A lower bound worked in full for pyridazine (C₄H₄N₂), (4e, 4o)

The model geometry is planar C2v, with these bond lengths in Å: C1–C2 1.38; C1–C4, C2–C3 1.39; C3–N1, C4–N2 1.32; N1–N2 1.30; C1–H1, C2–H2 1.08; C3–H3, C4–H4 1.08. Angles: C4–C1–C2 117°, H1–C1–C2 122°, H4–C4–C1 122°. H is the Coulomb Hamiltonian of 4 electrons in the 4 natural orbitals of a ¹A₁ CASSCF/cc-pVDZ solution, with 19 inner orbitals (10 a₁, 1 b₁, 8 b₂) kept full.

Orbitals (C2v labels; main atomic weights):
1 (a₂): π(C–C, C–N); C3/C4 2p 64%, N 2p 23%
2 (b₁): π(N1–N2); N 2p 82%, C1/C2 2p 9%
3 (a₂): π*(N1–N2); N 2p 75%, C3/C4 2p 13%
4 (b₁): π*(C–C, C–N); C3/C4 2p 67%, N 2p 16%

With E_pq = Σ_σ a†_pσ a_qσ, and leaving out the constant energy of the nuclei and inner orbitals, H = Σ h_pq E_pq + ½ Σ (pq|rs)(E_pq E_rs − δ_qr E_ps). The integrals below, rounded to whole millihartrees (mEh), define this finite model, whose lower bounds say nothing about the continuum. Those not related to them by permutation symmetry are zero.
h₁₁ = −1302, h₂₂ = −1515, h₃₃ = −1137, h₄₄ = −1010, h₁₃ = 121, h₂₄ = 117
(11|11) = 334, (22|22) = 440, (33|33) = 449, (44|44) = 345, (11|22) = 320, (11|33) = 329, (11|44) = 335, (22|33) = 435, (22|44) = 320, (33|44) = 329
(12|12) = 56, (13|13) = 69, (14|14) = 78, (23|23) = 113, (24|24) = 57, (34|34) = 57
(11|13) = −4, (11|24) = −2, (12|14) = 28, (12|23) = −67, (12|34) = 52, (13|22) = −92, (13|24) = 57, (13|33) = −89, (13|44) = 1, (14|23) = 7, (14|34) = 32, (22|24) = −83, (23|34) = −64, (24|33) = −81

Enclose its lowest singlet energy E by a trial state and a certificate short enough to check.

Energy bounds are rounded outwards (lower ones down, upper ones up), and floors on eigenvalues and the certificate's constant are rounded down. Gaps come from the printed energies.

The determinant Φ with occupations |2200⟩ has E₀ = 2h₁₁ + 2h₂₂ + (11|11) + (22|22) + 4(11|22) − 2(12|12) = −3692. These orthogonal functions have its spin:
E₃₂²Φ/2, with coupling to Φ (23|23) = 113, lies −2h₂₂ + 2h₃₃ − (22|22) + (33|33) − 4(11|22) + 4(11|33) + 2(12|12) − 2(13|13) = 775 above it
E₃₁E₄₂Φ, with squared norm 4 and coupling to Φ 4(13|24) − 2(14|23) = 214
E₄₁²Φ/2, with coupling to Φ (14|14) = 78
E₃₁²Φ/2, with coupling to Φ (13|13) = 69
E₃₁²E₄₂²Φ/4, with coupling to Φ 0
On Φ and these, H − E₀ has the lower triangle [0; 113, 775; 214, −118, 3080; 78, 0, −118, 593; 69, 56, 124, 57, 791; 0, 78, 214, 113, 57, 1394]. The coefficients 1, −0.15, −0.08, −0.14, −0.05, 0.03 give E ≤ −3692 − 50.5702/1.0711 ≤ −3739.21. Full CI, which is numerically exact, gives E ≤ −3743.483, so the correlation energy E₀ − E is 51.483 mEh.

On 4 electrons, H is a sum over pairs of K = (h + h′)/3 + v, where h and h′ act on the pair's two electrons and v is their repulsion. A singlet has on average 3 singlet and 3 triplet pairs. Each costs at least K's lowest eigenvalue for its spin (the D condition). The normalized pair 11 has 2×(−1302)/3 + 334 = −534.0, and 12 has (−1302 − 1515)/3 + 320 ± 56. Here are K's blocks, as rounded lower triangles, each with a floor on its eigenvalues that was proved by exact elimination.
Singlet 11, 13, 22, 24, 33, 44: [−534.0; 51.4, −415.0; 56.0, −94.8, −570.0; 39.6, 59.0, −62.2, −464.7; 69.0, −68.8, 113.0, −90.5, −309.0; 78.0, 45.3, 57.0, 55.2, 57.0, −328.3] ≥ −672.2
Singlet 12, 14, 23, 34: [−563.0; 65.0, −357.7; −118.7, 109.0, −336.0; 64.0, 73.3, −106.0, −329.7] ≥ −652.8
Triplet 12, 14, 23, 34: [−675.0; 9.0, −513.7; −15.3, −5.0, −562.0; 50.0, 9.3, −22.0, −443.7] ≥ −686.6
Triplet 13, 24: [−553.0; 45.0, −578.7] ≥ −612.7
So E ≥ −3×672.2 − 3×686.6 = −4076.4, a gap of 647% of the correlation energy.

Holes give the Q condition. The full shell has the Fock elements F₁₁ = −1302 + 334 + 2×320 − 56 + 2×329 − 69 + 2×335 − 78 = 797, F₂₂ = −1515 + 440 + 2×320 − 56 + 2×435 − 113 + 2×320 − 57 = 849, F₃₃ = −1137 + 449 + 2×329 − 69 + 2×435 − 113 + 2×329 − 57 = 1259, F₄₄ = −1010 + 345 + 2×335 − 78 + 2×320 − 57 + 2×329 − 57 = 1111, F₁₃ = −119 and F₂₄ = −96, and the energy tr(h + F) = −948. Its 4 holes have −F for h and the same repulsion, and form 3 singlet and 3 triplet pairs.
Singlet 11, 13, 22, 24, 33, 44: [−197.3; 50.4, −287.3; 56.0, −94.8, −126.0; 39.6, 59.0, −72.1, −276.3; 69.0, −69.8, 113.0, −90.5, −390.3; 78.0, 45.3, 57.0, 45.3, 57.0, −395.7] ≥ −510.1
Singlet 12, 14, 23, 34: [−172.7; 58.0, −223.0; −119.3, 109.0, −154.7; 64.0, 72.7, −113.0, −404.0] ≥ −493.8
Triplet 12, 14, 23, 34: [−284.7; 2.0, −379.0; −14.7, −5.0, −380.7; 50.0, 8.7, −15.0, −518.0] ≥ −529.6
Triplet 13, 24: [−425.3; 45.0, −390.3] ≥ −456.2
So E ≥ −948 − 3×510.1 − 3×529.6 = −4067.1, a gap of 629%.

Subtracting squares first does better. Let γ_pq = ⟨E_pq⟩ and Γ_pq,rs = Σ_στ ⟨a†_pσ a†_qτ a_sτ a_rσ⟩ = Γ_qp,sr = Γ_rs,pq in a real state, so that ⟨H⟩ = Σ h_pq γ_pq + ½ Σ (pr|qs) Γ_pq,rs. ‖B‖² is ⟨B†B⟩ summed over any spin components, P†_pq = a†_p↑a†_q↓ + a†_q↑a†_p↓ (one term if p = q), and σ_pq = a†_p σ a_q with Pauli's matrices.
s₁ = ‖P†₂₃ − 0.53P†₁₂ − 0.07P†₃₄‖² = 2.5716 − 0.2809γ₁₁ − 1.2809γ₂₂ − 1.0049γ₃₃ − 0.0049γ₄₄ + 1.06γ₁₃ + 0.14γ₂₄ + 0.2809Γ₁₂,₁₂ + 0.2809Γ₁₂,₂₁ + Γ₂₃,₂₃ + Γ₂₃,₃₂ + 0.0049Γ₃₄,₃₄ + 0.0049Γ₃₄,₄₃ − 1.06Γ₁₂,₂₃ − 1.06Γ₁₂,₃₂ + 0.0742Γ₁₂,₃₄ + 0.0742Γ₁₂,₄₃ − 0.14Γ₂₃,₃₄ − 0.14Γ₂₃,₄₃
s₂ = ‖P†₁₁ + 0.85P†₂₂ + 0.2P†₃₃ + 0.17P†₄₄‖² = 1.7914 − γ₁₁ − 0.7225γ₂₂ − 0.04γ₃₃ − 0.0289γ₄₄ + 0.5Γ₁₁,₁₁ + 0.36125Γ₂₂,₂₂ + 0.02Γ₃₃,₃₃ + 0.01445Γ₄₄,₄₄ + 0.85Γ₁₁,₂₂ + 0.2Γ₁₁,₃₃ + 0.17Γ₁₁,₄₄ + 0.17Γ₂₂,₃₃ + 0.1445Γ₂₂,₄₄ + 0.034Γ₃₃,₄₄
s₃ = ‖E₁₃ + 0.75E₂₄ + 0.28E₄₂ + 0.25E₃₁‖² = 0.0625γ₁₁ + 0.0784γ₂₂ + γ₃₃ + 0.5625γ₄₄ + 1.0625Γ₁₃,₃₁ + 0.6409Γ₂₄,₄₂ + 0.5Γ₁₁,₃₃ + 0.935Γ₁₂,₃₄ + 1.64Γ₁₄,₃₂ + 0.42Γ₂₂,₄₄
s₄ = ‖P†₁₂ + 0.78P†₁₄ + 0.09P†₃₄‖² = 3.233 − 1.6084γ₁₁ − γ₂₂ − 0.0081γ₃₃ − 0.6165γ₄₄ − 0.1404γ₁₃ − 1.56γ₂₄ + Γ₁₂,₁₂ + Γ₁₂,₂₁ + 0.6084Γ₁₄,₁₄ + 0.6084Γ₁₄,₄₁ + 0.0081Γ₃₄,₃₄ + 0.0081Γ₃₄,₄₃ + 1.56Γ₁₂,₁₄ + 0.18Γ₁₂,₃₄ + 1.56Γ₁₂,₄₁ + 0.18Γ₁₂,₄₃ + 0.1404Γ₁₄,₃₄ + 0.1404Γ₁₄,₄₃
s₅ = ‖P†₂₂ − 0.65P†₁₁ − 0.56P†₂₄ − 0.5P†₁₃‖² = 2.5497 − 0.6725γ₁₁ − 1.3136γ₂₂ − 0.25γ₃₃ − 0.3136γ₄₄ − 0.65γ₁₃ + 1.12γ₂₄ + 0.21125Γ₁₁,₁₁ + 0.25Γ₁₃,₁₃ + 0.25Γ₁₃,₃₁ + 0.5Γ₂₂,₂₂ + 0.3136Γ₂₄,₂₄ + 0.3136Γ₂₄,₄₂ + 0.65Γ₁₁,₁₃ − 0.65Γ₁₁,₂₂ + 0.728Γ₁₁,₂₄ − Γ₁₃,₂₂ + 0.56Γ₁₃,₂₄ + 0.56Γ₁₃,₄₂ − 1.12Γ₂₂,₂₄
s₆ = ‖E₁₂ + 0.92E₄₃ − 0.55E₂₃ − 0.14E₃₂‖² = 1.0196γ₂₂ + 1.1489γ₃₃ + Γ₁₂,₂₁ + 0.3221Γ₂₃,₃₂ + 0.8464Γ₃₄,₄₃ − 0.28Γ₁₂,₂₃ − 1.1Γ₁₃,₂₂ + 1.84Γ₁₃,₂₄ + 0.154Γ₂₂,₃₃ − 1.012Γ₂₃,₃₄ − 0.2576Γ₂₄,₃₃
s₇ = ‖σ₂₃ + 0.62σ₁₄ − 0.21σ₃₂ − 0.17σ₄₁‖² = 0.0867γ₁₁ + 0.1323γ₂₂ + 3γ₃₃ + 1.1532γ₄₄ − 0.8266Γ₁₄,₁₄ − 0.4133Γ₁₄,₄₁ − 2.0882Γ₂₃,₂₃ − 1.0441Γ₂₃,₃₂ + 0.6324Γ₁₁,₄₄ + 1.2008Γ₁₂,₃₄ + 0.6004Γ₁₂,₄₃ − 2.6228Γ₁₃,₂₄ − 1.3114Γ₁₃,₄₂ + 1.26Γ₂₂,₃₃
s₈ = ‖E₁₄ − 0.93E₂₃ − 0.29E₃₂ + 0.27E₄₁‖² = 0.0729γ₁₁ + 0.0841γ₂₂ + 0.8649γ₃₃ + γ₄₄ + 1.0729Γ₁₄,₄₁ + 0.949Γ₂₃,₃₂ + 0.54Γ₁₁,₄₄ − 1.0822Γ₁₂,₄₃ − 2.0166Γ₁₃,₄₂ + 0.5394Γ₂₂,₃₃

In ⟨H⟩ − 112.4s₁ − 119.6s₂ − 55s₃ − 28.1s₄ − 77s₅ − 32s₆ − 28.8s₇ − 28s₈, these coefficients change:
constant: −2.5716×112.4 − 1.7914×119.6 − 3.233×28.1 − 2.5497×77 ≥ −790.48
γ₁₁: −1302 + 0.2809×112.4 + 119.6 − 0.0625×55 + 1.6084×28.1 + 0.6725×77 − 0.0867×28.8 − 0.0729×28 ≈ −1061.82
γ₂₂: −1515 + 1.2809×112.4 + 0.7225×119.6 − 0.0784×55 + 28.1 + 1.3136×77 − 1.0196×32 − 0.1323×28.8 − 0.0841×28 ≈ −1198.47
γ₃₃: −1137 + 1.0049×112.4 + 0.04×119.6 − 55 + 0.0081×28.1 + 0.25×77 − 1.1489×32 − 3×28.8 − 0.8649×28 ≈ −1202.17
γ₄₄: −1010 + 0.0049×112.4 + 0.0289×119.6 − 0.5625×55 + 0.6165×28.1 + 0.3136×77 − 1.1532×28.8 − 28 ≈ −1056.67
γ₁₃: 242 − 1.06×112.4 + 0.1404×28.1 + 0.65×77 ≈ 176.85
γ₂₄: 234 − 0.14×112.4 + 1.56×28.1 − 1.12×77 = 175.86
Γ₁₁,₁₁: 167 − 0.5×119.6 − 0.21125×77 ≈ 90.93
Γ₁₂,₁₂: 320 − 0.2809×112.4 − 28.1 ≈ 260.33
Γ₁₂,₂₁: 56 − 0.2809×112.4 − 28.1 − 32 ≈ −35.67
Γ₁₃,₁₃: 329 − 0.25×77 = 309.75
Γ₁₃,₃₁: 69 − 1.0625×55 − 0.25×77 ≈ −8.69
Γ₁₄,₁₄: 335 − 0.6084×28.1 + 0.8266×28.8 ≈ 341.71
Γ₁₄,₄₁: 78 − 0.6084×28.1 + 0.4133×28.8 − 1.0729×28 ≈ 42.77
Γ₂₂,₂₂: 220 − 0.36125×119.6 − 0.5×77 ≈ 138.29
Γ₂₃,₂₃: 435 − 112.4 + 2.0882×28.8 ≈ 382.74
Γ₂₃,₃₂: 113 − 112.4 − 0.3221×32 + 1.0441×28.8 − 0.949×28 ≈ −6.21
Γ₂₄,₂₄: 320 − 0.3136×77 ≈ 295.85
Γ₂₄,₄₂: 57 − 0.6409×55 − 0.3136×77 ≈ −2.4
Γ₃₃,₃₃: 224.5 − 0.02×119.6 ≈ 222.11
Γ₃₄,₃₄: 329 − 0.0049×112.4 − 0.0081×28.1 ≈ 328.22
Γ₃₄,₄₃: 57 − 0.0049×112.4 − 0.0081×28.1 − 0.8464×32 ≈ 29.14
Γ₄₄,₄₄: 172.5 − 0.01445×119.6 ≈ 170.77
Γ₁₁,₁₃: −8 − 0.65×77 = −58.05
Γ₁₁,₂₂: 56 − 0.85×119.6 + 0.65×77 = 4.39
Γ₁₁,₂₄: 56 − 0.728×77 ≈ −0.06
Γ₁₁,₃₃: 69 − 0.2×119.6 − 0.5×55 = 17.58
Γ₁₁,₄₄: 78 − 0.17×119.6 − 0.6324×28.8 − 0.54×28 ≈ 24.33
Γ₁₂,₁₄: −4 − 1.56×28.1 ≈ −47.84
Γ₁₂,₂₃: −134 + 1.06×112.4 + 0.28×32 ≈ −5.9
Γ₁₂,₃₂: −184 + 1.06×112.4 ≈ −64.86
Γ₁₂,₃₄: 114 − 0.0742×112.4 − 0.935×55 − 0.18×28.1 − 1.2008×28.8 ≈ 14.59
Γ₁₂,₄₁: 56 − 1.56×28.1 ≈ 12.16
Γ₁₂,₄₃: 14 − 0.0742×112.4 − 0.18×28.1 − 0.6004×28.8 + 1.0822×28 ≈ 13.61
Γ₁₃,₂₂: −134 + 77 + 1.1×32 = −21.8
Γ₁₃,₂₄: 104 − 0.56×77 − 1.84×32 + 2.6228×28.8 ≈ 77.54
Γ₁₃,₄₂: 14 − 0.56×77 + 1.3114×28.8 + 2.0166×28 ≈ 65.11
Γ₁₄,₃₂: 114 − 1.64×55 = 23.8
Γ₁₄,₃₄: 2 − 0.1404×28.1 ≈ −1.95
Γ₁₄,₄₃: 64 − 0.1404×28.1 ≈ 60.05
Γ₂₂,₂₄: −166 + 1.12×77 = −79.76
Γ₂₂,₃₃: 113 − 0.17×119.6 − 0.154×32 − 1.26×28.8 − 0.5394×28 ≈ 36.35
Γ₂₂,₄₄: 57 − 0.1445×119.6 − 0.42×55 ≈ 16.62
Γ₂₃,₃₄: −128 + 0.14×112.4 + 1.012×32 = −79.88
Γ₂₃,₄₃: −162 + 0.14×112.4 ≈ −146.26
Γ₂₄,₃₃: −128 + 0.2576×32 ≈ −119.76
Γ₃₃,₄₄: 57 − 0.034×119.6 ≈ 52.93
Sharing each, unrounded, among its equal moments gives new integrals, and a new K.
Singlet 11, 13, 22, 24, 33, 44: [−526.02; 0.64, −453.60; 4.39, −15.41, −522.39; −0.04, 71.32, −14.95, −458.26; 17.58, −84.18, 36.35, −84.68, −357.23; 24.33, 45.25, 16.62, 41.45, 52.93, −362.90] ≥ −530.53
Singlet 12, 14, 23, 34: [−528.78; 11.47, −321.69; −5.90, 63.90, −423.68; 14.10, 58.53, −83.76, −395.59] ≥ −530.52
Triplet 12, 14, 23, 34: [−457.43; −0.69, −407.22; 0.00, 40.10, −411.26; 0.49, −1.52, 3.88, −453.86] ≥ −457.51
Triplet 13, 24: [−436.23; 6.21, −453.47] ≥ −455.48
So E ≥ −790.48 − 3×530.53 − 3×457.51 = −3754.60, a gap of 22%, and with the short trial state −3754.60 ≤ E ≤ −3739.21.

What each square buys, with the weights optimized afresh each time:
square | E ≥ with those up to it | E ≥ with all but it
s₁ | −4000 | −3905.3
s₂ | −3920.1 | −3934.2
s₃ | −3886.5 | −3806.7
s₄ | −3872.8 | −3790.5
s₅ | −3803.6 | −3865.4
s₆ | −3792.6 | −3792.7
s₇ | −3781.0 | −3788.1
s₈ | −3754.3 | −3781.0

A semidefinite program over all squares of aa, a†a† and a†a (DQG) certifies −3746.40 (a gap of 5.7%, in 0.04 s). Adding T1 and T2′, the sums of two squares of cubic operators whose three-electron terms cancel, gives −3743.499 (a gap of 0.031%, in 0.1 s).